Error bounds on the dipole moment μ_z of N-methylacetamide

N-Methylacetamide, C₃H₇NO, has the SMILES CNC(C)=O, whose order numbers its heavy atoms. The conformer taken has these (x, y, z) in Å: C1 (0.01, 0.37, 1.87), N2 (0.05, −0.31, 0.58), C3 (0.02, 0.40, −0.59), C4 (−0.01, −0.45, −1.86), O5 (−0.01, 1.62, −0.61), H on C1 (0.83, 1.09, 1.95), H on C1 (−0.93, 0.91, 2.00), H on C1 (0.10, −0.38, 2.66), H on N2 (0.03, −1.32, 0.56), H on C4 (−1.05, −0.64, −2.15), H on C4 (0.47, 0.12, −2.66), H on C4 (0.50, −1.41, −1.74). Ĥ is the Coulomb Hamiltonian of 8 electrons (32 more are frozen) in 8 orbitals: 17a² 18a² 19a² 20a² of Hartree–Fock (RHF) in cc-pVDZ, and the span of their 4 most occupied MP2 natural virtuals. Its rounded integrals define a finite-basis problem, not the continuum one. Energies are in mEh, with totals counted from E(RHF) = −247.026 Eh. The Fock levels are 17a −541 (40% on H), 18a −496 (35% on O5), 19a −412 (73% on O5), 20a −384 (58% on N2), 21a 400 (58% on C3), 22a 767 (51% on C3), 23a 975 and 24a 1013. Percentages are uncertified weights of orbitals on atoms (all H together) and, below, of vectors in excitations i → a of the RHF determinant (only the largest are listed).

ψ is the lowest of 1764 ¹A states (in C₁), and A is the dipole moment μ_z, Σqz over all charges q, about the centre of nuclear charge (in D). Operators are projected on these states. Enclose ⟨A⟩ in ψ from the means E, a and standard deviations σ, Δ of Ĥ, A in trial states φ: configuration interaction truncated by excitation rank. A sharp floor under the second level may be used. Bounds are rounded outwards. Widths are taken from the printed bounds; other table entries, intermediate steps and diagnostics use unrounded values.

As an exception, ratios quoted in the text come from the printed numbers. Bounds on sin θ and the margin after ± are rounded up, and the worst-case cos θ down.

The one-electron matrix of A has the rounded eigenvalues −4.23, −2.68, −1.73, 0.49, 2.44, 2.65, 3.11, 3.51, and the frozen electrons add −2.02. Filling the unrounded ones from either end with 4 pairs gives A₋ = −18.4 ≤ A ≤ A₊ = 21.4. Shell by shell, RHF gives −2.019 (frozen electrons) − 2×0.596 (17a) + 2×1.563 (18a) + 2×2.775 (19a) − 2×2.286 (20a) ≈ 0.89. The determinant's Δ² = 2×1.32² (20a → 21a) + 2×1.03² (19a → 22a) + 2×0.995² (17a → 22a) + 2×0.904² (18a → 21a) + 2×0.471² (19a → 23a) + 2×0.426² (20a → 24a) + … ≈ 3.24², and its σ² = 313² is 12% 18a 19a → 21a 23a, 11% 19a² → 23a² and 9.4% 19a 20a → 21a 23a. The second ¹A level (96% 19a → 21a), rounded down, is β = 352. A verified Cholesky factorization of Ĥ − β plus a rank-one term proves that only ψ lies below it (this step needs the whole matrix, and is not timed below).

Write ψ = φ cos θ + χ sin θ, with χ ⊥ φ. Any admixture of levels above β adds to the spread of φ's energy, so (Temple, Eckart) tan θ ≤ σ/(β − E), which for CISD is 61.01/(352 + 51.4): at worst, sin θ = 0.1496 and cos θ = 0.9887. If B ⪰ 0 has mean b in φ, Cauchy–Schwarz gives ⟨B⟩ ≥ ⟨ψ|B|φ⟩²/b ≥ (b cos θ − Δ sin θ)²/b for a positive bracket (Weinhold). Here a = 0.93 and Δ = 3.192. For B = A + 18.4 the bracket is 19.33×0.9887 − 3.192×0.1496 = 18.63, so ⟨A⟩ ≥ −18.4 + 18.63²/19.33 ≈ −0.5. For B = 21.4 − A the bracket is 20.47×0.9887 − 3.192×0.1496 = 19.76, so ⟨A⟩ ≤ 21.4 − 19.76²/20.47 ≈ 2.4. Without Δ, the bound a ± (A₊ − A₋) sin θ = 0.93 ± 5.96 is 4.1 times as wide.

The same steps for each trial state, with the milliseconds taken to find it, give:
φ | dimension | ms | E | σ | a | Δ | sin θ ≤ | lower | upper
RHF | 1 | <0.1 | 0.0 | 313 | 0.89 | 3.24 | 0.665 | −10.7 | 13.0
CISD | 153 | 3 | −51.4 | 61.0 | 0.93 | 3.19 | 0.150 | −0.5 | 2.4
CISDT | 569 | 30 | −51.7 | 52.1 | 0.93 | 3.19 | 0.129 | −0.2 | 2.1
CISDTQ | 1195 | 250 | −52.5 | 5.30 | 0.93 | 3.19 | 0.0132 | 0.84 | 1.02
CISDTQ5 | 1611 | 730 | −52.5 | 3.29 | 0.93 | 3.19 | 0.00814 | 0.87 | 0.99
CISDTQ56 | 1747 | 1100 | −52.5 | 0.153 | 0.9296 | 3.19 | 0.000379 | 0.9271 | 0.9320

The RHF value, 0.89299, is first excluded by CISDTQ56, and that proves that correlation in this space raises ⟨A⟩ by 0.0341 to 0.0391 D. ⟨A⟩ is positive, as CISDTQ is the first to prove. The width at CISDTQ56 is 13% of 0.0366, the distance from RHF's 0.8930 to the uncertified true 0.9296.

Diagonalization (uncertified) gives E₀ = −52.50 and ⟨A⟩ = 0.92958, and locates the slack. For some of the trial states, the table compares the bound on sin θ that an exact E₀ would allow with the true value, and then shows what the error χ is made of and how much it changes ⟨A⟩:
φ | E − E₀ | Eckart's √((E − E₀)/(β − E₀)) | true sin θ | χ | unsigned cosine of χ and (A − a)φ | linear term, sin 2θ ⟨χ, Aφ⟩ | ⟨A⟩ − a
CISD | 1.1 | 0.053 | 0.019 | 64% quadruples | 0.021 | 0.0025 | 0.0026
CISDT | 0.80 | 0.045 | 0.016 | 96% quadruples | 0.0032 | 0.00032 | 0.00034
CISDTQ | 0.0056 | 0.0038 | 0.0011 | 67% 5-fold excitations | 0.0056 | 3.9×10⁻⁵ | 3.9×10⁻⁵
CISDTQ5 | 0.0020 | 0.0023 | 0.00061 | 99% 6-fold excitations | 0.0011 | −4.2×10⁻⁶ | −4.0×10⁻⁶

At CISDT, the bound on sin θ is 8.1 times the truth: it allows for an error only 404 above E₀, while the root-mean-square excitation is 3320. For CISDT, (A − a)φ is 95% singles and χ mainly quadruples, and taking the two as parallel overstates the linear term 310-fold.

With CISDTQ56's sin θ ≤ 0.000379, other observables are bounded too:
observable | range | RHF | a | Δ | lower | upper
dipole moment μ_x, Σqx over all charges q, about the centre of nuclear charge (in D) | [−4.81, 4.48] | −0.0637 | −0.0679 | 1.19 | −0.0688 | −0.0669
dipole moment μ_y, Σqy over all charges q, about the centre of nuclear charge (in D) | [−25.5, 16.5] | −3.9371 | −3.8698 | 3.73 | −3.8726 | −3.8669

Varying N2–C3 (moving its two sides rigidly), with new orbitals, CISDTQ56 gives:
N2–C3 | β − E | σ | sin θ ≤ | range | a | Δ | lower | upper
1.20 Å | 429 | 0.231 | 0.000539 | [−11.8, 16.8] | 1.5725 | 2.42 | 1.5699 | 1.5752
1.37 Å | 404 | 0.153 | 0.000379 | [−18.4, 21.4] | 0.9296 | 3.19 | 0.9271 | 0.9320
1.60 Å | 387 | 0.261 | 0.000675 | [−23.4, 32.6] | −0.0487 | 3.63 | −0.0536 | −0.0437
1.80 Å | 347 | 0.361 | 0.00105 | [−25.8, 36.5] | −0.907 | 4.18 | −0.917 | −0.898
2.20 Å | 158 | 0.363 | 0.00230 | [−39.7, 38] | −2.270 | 5.13 | −2.295 | −2.246

So ⟨A⟩ falls at each step from 1.20 Å to 2.20 Å, and it has opposite signs at 1.37 Å and 1.60 Å.